Choosing moments to bound the energy of a C₁₂H₁₀ cation with one square and one pentagon in the Hubbard model

The neutral parent is C₁₂H₁₀, with the SMILES [CH2]C(=C)C1=C([CH2])C2=C(C=C2)C1=C. Its 12 carbons, numbered in that order, have one π orbital each, and the 13 bonds are 1–2–3, 4–5–6, 7–8–9–10, 11–12, 2–4, 4–11, 5–7, 7–10 and 8–11. The Hamiltonian is H = −t Σ hᵢⱼ + U Σ nᵢ↑nᵢ↓, where hᵢⱼ = Σσ (c†ᵢσ cⱼσ + h.c.) hops along a bond. Here t = 1 and U = 2, so energies are in units of t.

E₀ is the lowest energy of this finite lattice model with 11 π electrons. Which of 10 families of constraints raise a lower bound on it most?

Bounds are rounded outwards (lower ones down, upper ones up), and in the table of candidates, shares between 1.5% and 2% are rounded down. Unless stated otherwise, gaps and percentages come from the printed numbers.

The Hückel levels are −2.538, −1.835, −1.303, −1.205, 0 (four times), 1, 1.376, 2.201 and 2.303, so 11 free electrons leave an open shell, with three in the four orbitals at 0, at a total of −13.76. With the interaction, the best determinant found gives E₀ ≤ −9.560, and a Lanczos vector of spin 1/2 over 731,808 determinants gives E₀ ≤ −10.128. Their difference, 0.568, serves as the correlation energy.

A ground state chosen with total Sᶻ = ½ makes the matrix ⟨A†B⟩ positive semidefinite for A, B in any list of operators, and has ⟨A†(Σnᵢ − 11)⟩ = ⟨A†(Sᶻ − ½)⟩ = 0, so the least ⟨H⟩ under these conditions is a lower bound. The first list has 1, cᵢσ, nᵢ, nᵢ↑nᵢ↓, cᵢ↑cᵢ↓, the spins Sᵢ and their adjoints. Averaging over the four permutations of the atoms that preserve H leaves 422 unknown moments, and the bound is −13.761. No state has the optimal moments found. They make atom 5 empty, single and double with probabilities p₀ = 0.000, p₁ = 1.000 and p₂ = 0.000, for which Cauchy–Schwarz limits √(⟨h₄₅⟩² + ⟨h₅₆⟩² + ⟨h₅₇⟩²) to √(8p₁)(√p₀ + √p₂) = 0.00, yet they have √(0.943² + 1.363² + 0.971²) = 1.92.

At atom 2 the equations of motion are
  [c₂↑, H] = −c₁↑ − c₃↑ − c₄↑ + 2n₂↓c₂↑,
  [n₂↓c₂↑, H] = 2n₂↓c₂↑ − (n₂↓c₁↑ − S⁻₂c₁↓ + c†₁↓c₂↑c₂↓) − (n₂↓c₃↑ − S⁻₂c₃↓ + c†₃↓c₂↑c₂↓) − (n₂↓c₄↑ − S⁻₂c₄↓ + c†₄↓c₂↑c₂↓).
They suggest some of these 10 candidates, each taken together with adjoints, spin-rotated images and i ↔ j:
- Hubbard operators: nᵢ↓cᵢ↑ on the 12 atoms
- bond hops: c†ᵢσ cⱼσ′ on the 13 bonds
- spin-dressed electrons: Sᶻᵢcⱼ↑ + S⁻ᵢcⱼ↓ on the 13 bonds
- charge-dressed electrons: nᵢcⱼ↑ on the 13 bonds
- spin twists: Sᵢ×Sⱼ on the 13 bonds
- assisted hops: Σσ (nᵢ,−σ − ½)c†ᵢσ cⱼσ on the 13 bonds
- distant spin dressings: Sᶻᵢcₖ↑ + S⁻ᵢcₖ↓ on the 18 pairs i, k two bonds apart
- distant pair dressings: c†ₖ↓cᵢ↑cᵢ↓ on the 18 pairs i, k two bonds apart
- two-site density matrices: ρ ⪰ 0 on the 13 bonds
- three-site density matrices: ρ ⪰ 0 on the 20 connected triples

Each round tries every candidate left. The table gives the share of the remaining gap that it closes, and the best is kept. A row ends when its family is kept, and too large means over 3500 moments. Nothing tried in round 4 reaches 2%, so we stop there. Figures for sets whose bounds aren't printed use unrounded values.

candidate | round 1 | round 2 | round 3 | round 4
Hubbard operators | 73%
bond hops | 52% | 2% | 5% | too large
spin-dressed electrons | 0% | 53%
charge-dressed electrons | 35% | 9% | 8% | too large
spin twists | 0% | 0% | 1.5% | <0.1%
assisted hops | 30% | 0% | 0.1% | too large
distant spin dressings | 0% | 49% | 44%
distant pair dressings | 0.1% | 10% | 5% | too large
two-site density matrices | 28% | 1% | 1% | 1%
three-site density matrices | 51% | 33% | 21% | too large

round | added | moments | largest block | seconds for the kept set | E₀ ≥ | gap/correlation energy
1 | Hubbard operators | 604 | 20 | 0.4 | −11.113 | 173%
2 | spin-dressed electrons | 1345 | 28 | 2.8 | −10.588 | 81%
3 | distant spin dressings | 3190 | 46 | 24 | −10.387 | 46%

The spin-dressed electrons work together with the Hubbard operators: they raise the bound by under 0.001 in round 1, but by 0.525 in round 2. Once the Hubbard operators are in, the gain from bond hops falls from 1.871 to 0.022. Leaving one family out of the final set multiplies its gap by 14 (Hubbard operators), 1.94 (spin-dressed electrons) and 1.78 (distant spin dressings).

Here are some uncertified moments of the optima found, beside the symmetry-averaged trial state's. Spin correlations are left out where the energy needn't fix them yet.

moment | round 1 | round 2 | round 3 | trial state
⟨n₁⟩ | 0.941 | 0.943 | 0.931 | 0.931
⟨n₂⟩ | 0.936 | 0.935 | 0.939 | 0.950
⟨n₄⟩ | 0.906 | 0.880 | 0.863 | 0.738
⟨n₅⟩ | 0.945 | 0.937 | 0.932 | 0.941
⟨n₆⟩ | 0.926 | 0.926 | 0.903 | 0.882
⟨n₁↑n₁↓⟩ | 0.048 | 0.067 | 0.070 | 0.078
⟨n₂↑n₂↓⟩ | 0.160 | 0.151 | 0.157 | 0.169
⟨n₄↑n₄↓⟩ | 0.082 | 0.106 | 0.114 | 0.096
⟨n₅↑n₅↓⟩ | 0.153 | 0.152 | 0.155 | 0.167
⟨n₆↑n₆↓⟩ | 0.057 | 0.073 | 0.071 | 0.078
⟨h₁₂⟩ | 1.191 | 1.144 | 1.126 | 1.146
⟨h₂₄⟩ | 0.852 | 0.886 | 0.909 | 0.870
⟨h₄₅⟩ | 0.903 | 0.914 | 0.911 | 0.936
⟨h₅₆⟩ | 1.295 | 1.244 | 1.231 | 1.255
⟨h₅₇⟩ | 0.922 | 0.940 | 0.951 | 0.899
⟨S₁·S₂⟩ | – | −0.246 | −0.216 | −0.226
⟨S₂·S₄⟩ | – | −0.149 | −0.110 | −0.092
⟨S₄·S₅⟩ | – | −0.151 | −0.110 | −0.106
⟨S₅·S₆⟩ | – | −0.274 | −0.248 | −0.254

The mean occupations per one-electron orbital, each rounded on its own, are:

level | round 1 | round 2 | round 3 | trial state
−2.538 | 1.977 | 1.953 | 1.956 | 1.962
−1.835 | 1.953 | 1.931 | 1.935 | 1.939
−1.303 | 1.906 | 1.904 | 1.903 | 1.891
−1.205 | 1.893 | 1.886 | 1.884 | 1.890
0.000 | 0.785 | 0.793 | 0.789 | 0.779
1.000 | 0.077 | 0.060 | 0.052 | 0.072
1.376 | 0.044 | 0.050 | 0.048 | 0.058
2.201 | 0.007 | 0.025 | 0.032 | 0.030
2.303 | 0.003 | 0.018 | 0.034 | 0.040

With the multipliers checked in interval arithmetic, the families kept give −10.387 ≤ E₀ ≤ −10.128. For other values of U, here is the bracket with the first list and Hubbard operators, and the share of it that one more family closes. Families that would need 1800 moments or more in the original model are left out.

U | 1 | 4 | 8 | 16
E₀ ≤ | −11.735 | −7.895 | −5.668 | −4.124
E₀ ≥ | −12.292 | −9.447 | −7.676 | −6.300
bond hops | 1% | 3% | 2% | 1%
spin-dressed electrons | 56% | 50% | 50% | 52%
charge-dressed electrons | 8% | 10% | 14% | 27%
spin twists | 0% | 0% | 0% | 0%
assisted hops | 0% | 1% | 12% | 40%
distant spin dressings | 52% | 42% | 36% | 32%
distant pair dressings | 14% | 6% | 4% | 2%
two-site density matrices | 1% | 3% | 20% | 47%